Free energy of the spin-½ XY ferromagnet in a field on the stacked Lieb lattice at T = 5

The infinite stacked Lieb lattice has sites A, B and C in each cell (x,y,z). The bonds are A–A(0,0,1), A–B, A–B(−1,0,0), A–C, A–C(0,−1,0), B–B(0,0,1), C–C(0,0,1) and their translates, where a bare letter means cell 0. Each site has Pauli matrices X, Y, Z, and H is the sum of −XᵢXⱼ − YᵢYⱼ over bonds and −3 Zᵢ over sites. Bound f = −T ln tr e^(−H/T) per site.

Bounds are rounded outwards (lower ones down, upper ones up). Gaps and their scale Δ come from the printed numbers, and Δ is rounded up.

Cover the lattice with copies of a tile of N sites. The product of their Gibbs states gives Nf ≤ −T ln tr e^(−H_tile/T) + ⟨cut bonds⟩ (Gibbs–Bogoliubov). For a lower bound, put bonds related by H's symmetries in one class, and divide each coupling in the tile by the share of its class that the tiles keep. H is then the mean of that tiling's symmetric images, and as f is concave in H, Nf is at least the scaled tile's free energy.

The tile 1 = A, 2 = B, 3 = C has these levels, with Sᶻ = ΣZᵢ/2.
Sᶻ = ±1/2: on ↑↑↓, ↑↓↑, ↓↑↑, [0, 0, −2; 0, 0, −2; −2, −2, 0] gives −2√2, 0, 2√2
Sᶻ = ±3/2: 0
These are without the field, which adds −6 Sᶻ.
The trace is e^(9/5) + e^(1.17) + e^(3/5) + e^(0.03) + e^(−0.03) + … ≈ 14.107, and the cut bonds average zero, so f ≤ −4.4111. It lacks a class of bond, and so gives no lower bound.

The tile 1 = A, 2 = B, 3 = C, 4 = A(0,0,1), 5 = B(0,0,1), 6 = C(0,0,1), repeated by (1,0,0), (0,1,0) and (0,0,2), has these levels.
Sᶻ = 0: −9.069, −2 − 2√2, −4.301, −2√3 (×2), −3.354, −2 (×2), 2 − 2√2, −0.122, 0.122, −2 + 2√2, 2 (×2), 3.354, 2√3 (×2), 4.301, 2 + 2√2, 9.069
Sᶻ = ±1: the characteristic polynomial has the factor E⁴ − 72E² + 640, and the levels are −7.849, −2√6, −3.223, −2√2 (×2), 0 (×5), 2√2 (×2), 3.223, 2√6, 7.849
Sᶻ = ±2: on ↑↑↑↑↑↓, ↑↑↑↑↓↑, ↑↑↑↓↑↑, ↑↑↓↑↑↑, ↑↓↑↑↑↑, ↓↑↑↑↑↑, [0, 0, −2, −2, 0, 0; 0, 0, −2, 0, −2, 0; −2, −2, 0, 0, 0, −2; −2, 0, 0, 0, 0, −2; 0, −2, 0, 0, 0, −2; 0, 0, −2, −2, −2, 0] gives −2 − 2√2, −2, 2 − 2√2, −2 + 2√2, 2, 2 + 2√2
Sᶻ = ±3: 0
These are without the field, which adds −6 Sᶻ.
With them unrounded, the trace is e^(18/5) + e^(3.37) + e^(14/5) + e^(2.77) + e^(2.57) + … ≈ 217.4565, so f ≤ −4.4849. Scaling 1–2, 1–3, 1–4, 2–5, 4–5, 3–6, 4–6 by 2 makes the trace e^(4.34) + e^(4.33) + e^(3.63) + e^(18/5) + e^(16/5) + … ≈ 407.64, so f ≥ −5.0087.

These are the bounds from the most compact tiles found, with times that leave out that search.
N | bonds kept | f ≥ | f ≤ | time
3 | 2 of 7 | – | −4.4111 | <0.01 s
6 | 7 of 14 | −5.0087 | −4.4849 | 0.01 s
9 | 12 of 21 | −4.9318 | −4.5095 | 0.04 s
12 | 17 of 28 | −4.9059 | −4.5217 | 2 s

Now order the sites by z, then y, then x, then letter. Give each a shield, a few earlier sites, and let h be its bonds to earlier sites plus its field. By strong subadditivity, f is at least the mean over sites of ⟨h⟩ − T[S(site and shield) − S(shield)]. Each term alone is at least −T ln λmax(R), where R is e^(−h/T) traced over the site.
A has the earlier neighbours B(−1,0,0), C(0,−1,0), A(0,0,−1), and R has eigenvalues 2.440 (×2), 2.474 (×2), 2.585, 2.687, 2.976, 3.011. Its shield then grows by C(0,0,−1), B(0,0,−1).
B has the earlier neighbours A, B(0,0,−1), and R has eigenvalues 2.371, 2.511, 2.579, 2.719. Its shield then grows by C(1,−1,0), A(1,0,−1), C(1,0,−1).
C has the earlier neighbours A, C(0,0,−1), and R has eigenvalues 2.371, 2.511, 2.579, 2.719. Its shield then grows by A(0,1,−1), B(0,1,−1), C(0,1,−1).
So −(5/3) ln(3.011 × 2.719 × 2.719) gives f ≥ −5.18. The Markov entropy decomposition instead minimizes that mean over density matrices that agree wherever their images under H's symmetries overlap, with shields grown to k sites. Its gap to the best tiling's f ≤ −4.5217 is given relative to Δ = 1.22, the most that the best lower bound lets f lie below −T ln 2.
k | unknown averages | f ≥ | gap/Δ | time
2 | 34 | −4.8689 | 28% | 0.2 s
3 | 76 | −4.7255 | 17% | 0.3 s
4 | 318 | −4.6974 | 14% | 0.9 s
5 | 1017 | −4.6831 | 13% | 6 s

These are some uncertified averages in the density matrices that attain those bounds, with a dash where none of them holds the sites.
average | k = 2 | k = 3 | k = 5
⟨XX⟩ on A, A(0,0,1) | 0.250 | 0.209 | 0.183
⟨XX⟩ on A, B | 0.242 | 0.200 | 0.173
⟨XX⟩ on B, B(0,0,1) | 0.234 | 0.186 | 0.163
⟨Z⟩ on A | 0.411 | 0.435 | 0.444
⟨Z⟩ on B | 0.451 | 0.472 | 0.478
⟨XX⟩ on B(−1,0,0), C(0,−1,0) | 0.438 | 0.143 | 0.099
⟨XX⟩ on B(−1,0,0), A(0,0,−1) | 0.451 | 0.194 | 0.093
⟨XX⟩ on A, C(1,−1,0) | – | 0.299 | 0.307
⟨XX⟩ on B(0,0,−1), C(1,−1,0) | – | 0.304 | 0.058

With translations as the only lattice symmetry, k = 3 gives −4.8046. For comparison, the high-temperature series −T ln 2 − (41/6)T⁻¹ + (1025/36)T⁻³ is no bound. It is set beside the bounds on f here.
T | k = 3 ≥ | tiles ≤ | series
20 | −14.204 | −14.156 | −14.201
10 | −7.605 | −7.504 | −7.586
5 | −4.726 | −4.521 | −4.605
5/2 | −3.781 | −3.426 | −2.644
5/4 | −3.605 | −3.122 | 8.245